Is there a gap in a qubit chain with the moves 0100 ↔ 1000 and 1010 ↔ 1100?

Each site of an infinite chain has the states |0⟩, |1⟩, and H = Σhᵢ, where hᵢ acts on 4 consecutive sites as P₁ + 3P₂ + P₃, with orthogonal projectors on
P₁: 2|0100⟩ − |1000⟩
P₂: |1010⟩ + 2|1100⟩
P₃: the span of |0110⟩, |0111⟩
Bound Δ, the infimum of the positive spectrum over all finite defects and domain walls between zero-energy states.

All bounds are rounded outwards (lower ones down, upper ones up). The percentage width comes from the printed bounds, as does the percentage after “at least”, which is rounded down.

The moves conserve the count N(1). Up to period 3, the repeating patterns on which no term acts are 0 and 1.

Upper bounds. H maps a finite defect in such patterns only to other shapes and positions of it, and any positive level among these is at least Δ (z is the Bloch phase per step, tried at ±1). A search of hundreds of defects for low levels gave these examples:
- …111 000 111… and …111 0100 111… form a closed class, which stays in place. On it 5H = [[18,4], [4,12]]. Here the lowest level is 2.
- …000 111… cannot move. On it H = 1.
- …000 1 000… only hops, in steps of 1. On it 5H = 5 − 2z − 2z⁻¹. At z = 1 this is 1/5.

On 5 sites, h₁+h₂ splits the strings on which it acts into connected classes:
00100 01000 10000: [[4,−2,0], [−2,5,−2], [0,−2,1]]/5, eigenvalues 0, 3/5, 7/5
00110 (and 6 more with this spectrum): 1
01001 10001: [[4,−2], [−2,1]]/5, eigenvalues 0, 1
01010 01100: [[3,6], [6,17]]/5, characteristic polynomial 5x² − 20x + 3, eigenvalues (10 − √85)/5, (10 + √85)/5
10100 11000: [[7,4], [4,13]]/5, eigenvalues 1, 3
10101 11001 (and 1 more with this spectrum): [[3,6], [6,12]]/5, eigenvalues 0, 3

On 7 sites, h₁+h₂+h₃+h₄ has these lowest classes:
0000100 0001000 0010000 0100000 1000000: [[4,−2,0,0,0], [−2,5,−2,0,0], [0,−2,5,−2,0], [0,0,−2,5,−2], [0,0,0,−2,1]]/5, characteristic polynomial x(25x² − 40x + 11)(25x² − 60x + 31), eigenvalues 0, (4 − √5)/5, (6 − √5)/5, (4 + √5)/5, (6 + √5)/5
0001010 0001100 (and 3 more with this spectrum): [[3,6], [6,17]]/5, characteristic polynomial 5x² − 20x + 3, eigenvalues (10 − √85)/5, (10 + √85)/5
0100100 0101000 0110000 1000100 1001000 1010000 1100000: [[8,−2,0,−2,0,0,0], [−2,8,4,0,0,0,0], [0,4,18,0,0,0,0], [−2,0,0,5,−2,0,0], [0,0,0,−2,5,−2,0], [0,0,0,0,−2,8,4], [0,0,0,0,0,4,13]]/5, eigenvalues 0.429, 0.909, 1.19, 1.53, …
0101010 0101100 0110010: [[6,6,6], [6,17,0], [6,0,17]]/5, characteristic polynomial (5x − 17)(5x² − 23x + 6), eigenvalues (23 − √409)/10, 17/5, (23 + √409)/10
1010101 1011001 1100101 (and 1 more with this spectrum): [[6,6,6], [6,17,0], [6,0,12]]/5, characteristic polynomial 25x³ − 175x² + 306x − 36, eigenvalues 0.127, 2.77, 4.10

A short certificate, checked exactly, is M = 0.83{h₁,h₂} + 0.07{h₂,h₃} + 0.1{h₃,h₄} + {h₂,h₄} + {h₁,h₄} + ΣᵢΣ_P aᵢ(P) g(P) Pᵢ ≥ 0, where h = Σg(P) P:
projector | g | a₁, a₂, a₃, a₄ | g − Σa
P₁ | 1 | 0.35, 0.34, 0.19, 0.03 | 0.09
P₂ | 3 | 0.01, 2.3, 0.2, 0.4 | 0.09
P₃ | 1 | 0.73, 0.07, 0.1, 0.01 | 0.09
The anticommutators have total weight 1 at each distance up to 3, as in H², and farther terms commute and have products ≥ 0. So the translates of M add up to at most H² − 0.09H, and Δ ≥ 0.09.

Lower bounds. Let εₘ be the least nonzero level of m consecutive terms with open ends. Terms more than 3 apart commute, so their products are ≥ 0, and ‖h‖ ≤ 3. Squaring the block and adding its translates, as Knabe did, then gives Δ ≥ (mεₘ − 3² × 3)/(m − 3), which no length below makes positive. More flexibly, a semidefinite program makes Σᵢⱼhᵢhⱼ/(m − |i − j|) − γΣhᵢ/m + Y⊗1 − 1⊗Y ≥ 0 on the block, where Y acts on the excited states of m − 1 terms, within each class of strings that they connect. Over all translates Y cancels and only distant products are missing, so H² ≥ γH and Δ ≥ γ.
m | largest matrix | εₘ ≥ | in the class of | unknowns in Y | γ | seconds
4 | 7 | 0.1266 | 1010101 | 62 | 0.199999 | 0.3
5 | 12 | 0.1266 | 10101011 | – | not run | 0.06
6 | 18 | 0.1266 | 110101011 | – | not run | 0.1
7 | 30 | 0.1266 | 1110101011 | – | not run | 0.2
8 | 55 | 0.1266 | 11110101011 | – | not run | 0.3
9 | 88 | 0.1266 | 111110101011 | – | not run | 0.6

What mattered at m = 4. Each version of that inequality is limited by a worst block state (uncertified), whose products at distance 0, 1, … add up to about the best γ, in units of its energy. With Y = 0 it has 2, 34, 48, 16% of its energy on successive terms (averaged over degenerate states), whereas Y forces equal shares.
version | % of its energy in the leading parts of h | products by distance | γ
Y = 0 | P₃: 65, P₂: 35 | 1.695, −1.856, −0.260, ≈0 | none
full | P₁: 100 | 1.000, −0.800, ≈0, ≈0 | 0.199999

So 0.199999 ≤ Δ ≤ 1/5, a width of under 0.001% of the upper bound. The level ε₉ ≤ 0.1267, with ≈0, ≈0, ≈0, ≈0, <1, 26, 33, 33, 8% of its energy on successive terms (averaged over its degenerate states), lies at least 36% below Δ: the ends put it inside the bulk gap.